The one-electron bond of charges 0.5 and 0.5, over all distances

In atomic units and in the continuum, h = −∇²/2 − 0.5/r₁ − 0.5/r₂ has the ground-state energy ε when its centres are fixed R apart. Bound E, the least value of ε + 0.25/R.

Final and intermediate bounds are rounded outwards (lower ones down, upper ones up), with their coefficients and those of P rounded in the safe direction. The gap comes from the printed bounds.

1. Local energies at a few distances. Put ξ = (r₁ + r₂)/R, η = (r₂ − r₁)/R, x = η² and ψ = (ξ + c)^σ·e^(−pξ)P(x), with σ = R/(2p) − 1. Then hψ/ψ + 2p²/R² = (GP/P − f)/(2r₁r₂), where y = 1/(ξ + c),
f = σ[2pc + σ + 1 − 2(p(c² − 1) + cσ)y + (σ − 1)(c² − 1)y²] and GP = (1 − x)(p²P − 2P′ − 4xP″) + 4xP′.
By Barta's inequality, P > 0 and GP ≥ P·max f prove that h is at least −2p²/R². P comes from the power series, and a polynomial is nonnegative on [0, 1] if its coefficients' running sums are.
R = 1.2, p = 0.55: σ = 1.2/1.1 − 1 ≈ 0.090909, and c = 0.94 gives f ≤ 0.1932 − 0.0038y + 0.0097y² ≤ 0.1939 for 0 < y ≤ 1/1.94. P = 1 + 0.054x has GP − 0.1939P = 0.0006 + 0.0273644x − 0.016335x² ≥ 0. So R²ε ≥ −0.605.
R = 1.6, p = 0.708: σ = 1.6/1.416 − 1 ≈ 0.12994, and c = 0.93 gives f ≤ 0.3180 − 0.0065y + 0.0153y² ≤ 0.3188 for 0 < y ≤ 1/1.93. P = 1 + 0.09x has GP − 0.3188P = 0.002464 + 0.05515776x − 0.04511376x² ≥ 0. So R²ε ≥ −1.002528.
R = 2.1, p = 0.891: σ = 2.1/1.782 − 1 ≈ 0.17845, and c = 0.92 gives f ≤ 0.5029 − 0.0097y + 0.0226y² ≤ 0.5040 for 0 < y ≤ 1/1.92. P = 1 + 0.1449x has GP − 0.5040P = 0.000081 + 0.1175227569x − 0.1150333569x² ≥ 0. So R²ε ≥ −1.587762.
R = 2.8, p = 1.14: σ = 2.8/2.28 − 1 ≈ 0.22807, and c = 0.9 gives f ≤ 0.749 + 0.006y + 0.034y² ≤ 0.762 for 0 < y ≤ 1/1.9. P = 1 + 0.26x has GP − 0.762P = 0.0176 + 0.400176x − 0.337896x² ≥ 0. So R²ε ≥ −2.5992.
R = 3.8, p = 1.43: σ = 3.8/2.86 − 1 ≈ 0.32867, and c = 0.9 gives f ≤ 1.283 − 0.015y + 0.042y² ≤ 1.287 for 0 < y ≤ 1/1.9. P = 1 + 0.378x + 0.042x² has GP − 1.287P = 0.0019 + 0.0055862x + 0.0988596x² − 0.0858858x³ ≥ 0. So R²ε ≥ −4.0898.
R = 5.2, p = 1.83: σ = 5.2/3.66 − 1 ≈ 0.42077, and c = 0.9 gives f ≤ 1.984 − 0.026y + 0.047y² ≤ 1.984 for 0 < y ≤ 1/1.9. P = 1 + 0.68x + 0.13x² has GP − 1.984P = 0.0049 + 0.099232x + 0.500185x² − 0.435357x³ ≥ 0. So R²ε ≥ −6.6978.

2. Between them. R²ε is concave, since in units of R the operator R²h is linear in R. So it lies above its chords, and for U = ε + 0.25/R:
R ≤ 1.0: the united atom gives R²ε ≥ −R²/2, and U ≥ −0.25.
1.0 to 1.2: R²ε ≥ 0.025 − 0.525R, so U ≥ 0.025/R² − 0.275/R ≥ −0.25, with the minimum at R = 1.0.
1.2 to 1.6: R²ε ≥ 0.5876 − 0.9939R, so U ≥ 0.5876/R² − 0.7439/R ≥ −0.2355, with the minimum at R ≈ 1.58.
1.6 to 2.1: R²ε ≥ 0.8702 − 1.1705R, so U ≥ 0.8702/R² − 0.9205/R ≥ −0.2435, with the minimum at R ≈ 1.89.
2.1 to 2.8: R²ε ≥ 1.4467 − 1.4450R, so U ≥ 1.4467/R² − 1.195/R ≥ −0.2468, with the minimum at R ≈ 2.42.
2.8 to 3.8: R²ε ≥ 1.5744 − 1.4906R, so U ≥ 1.5744/R² − 1.2406/R ≥ −0.2423, with the minimum at R = 2.8.
3.8 to 5.2: R²ε ≥ 2.9892 − 1.8629R, so U ≥ 2.9892/R² − 1.6129/R ≥ −0.2175, with the minimum at R = 3.8.
R ≥ 5.2: ε rises with R (Lieb and Simon), so U ≥ −6.6978/5.2² ≥ −0.2477.
The least of these gives E ≥ −0.25.

3. A trial state at R = 2.1. Take e^(−0.83ξ)Y with Y = 1 + 0.14η². The volume element is (ξ² − η²)dξ dη. So for charges Z₁ and Z₂ and a decay rate w in ξ, ⟨h⟩ = 2⟨w²(ξ² − 1) + (1 − η²)Y′²/Y² − R(Z₁ + Z₂)ξ − R(Z₁ − Z₂)η⟩/(R²⟨ξ² − η²⟩), with separate averages over ξ and η. The weight e^(−1.66ξ) on ξ > 1 gives ⟨ξ⟩ = 133/83 and ⟨ξ²⟩ = 20189/6889. Also
Y² = 1 + 0.28η² + 0.0196η⁴ and (1 − η²)Y′² = 0.0784η² − 0.0784η⁴.
The weight Y² has mean 41147/37500 on |η| < 1, and gives ⟨η²⟩ = 14705/41147 and ⟨(1 − η²)Y′²/Y²⟩ = 392/41147. So
⟨h⟩ ≈ 2(0.83²·1.9306 + 0.0095268 − 2.1·1.6024)/(2.1²(2.9306 − 0.35738)), and ⟨h⟩ ≤ −0.3569. Hence E ≤ −0.3569 + 0.25/2.1 ≤ −0.2378.

Result: −0.25 ≤ E ≤ −0.2378. The gap is 10.8% of the trial state's bond energy, 0.1128. Numerical separation gives −0.2380 (uncertified), 0.012 above the lower bound and 0.0002 below the upper. Against the separated limit −0.125, the bond is worth between 0.1128 and 0.125. The weakest stretches start at R = 0 and 1.0.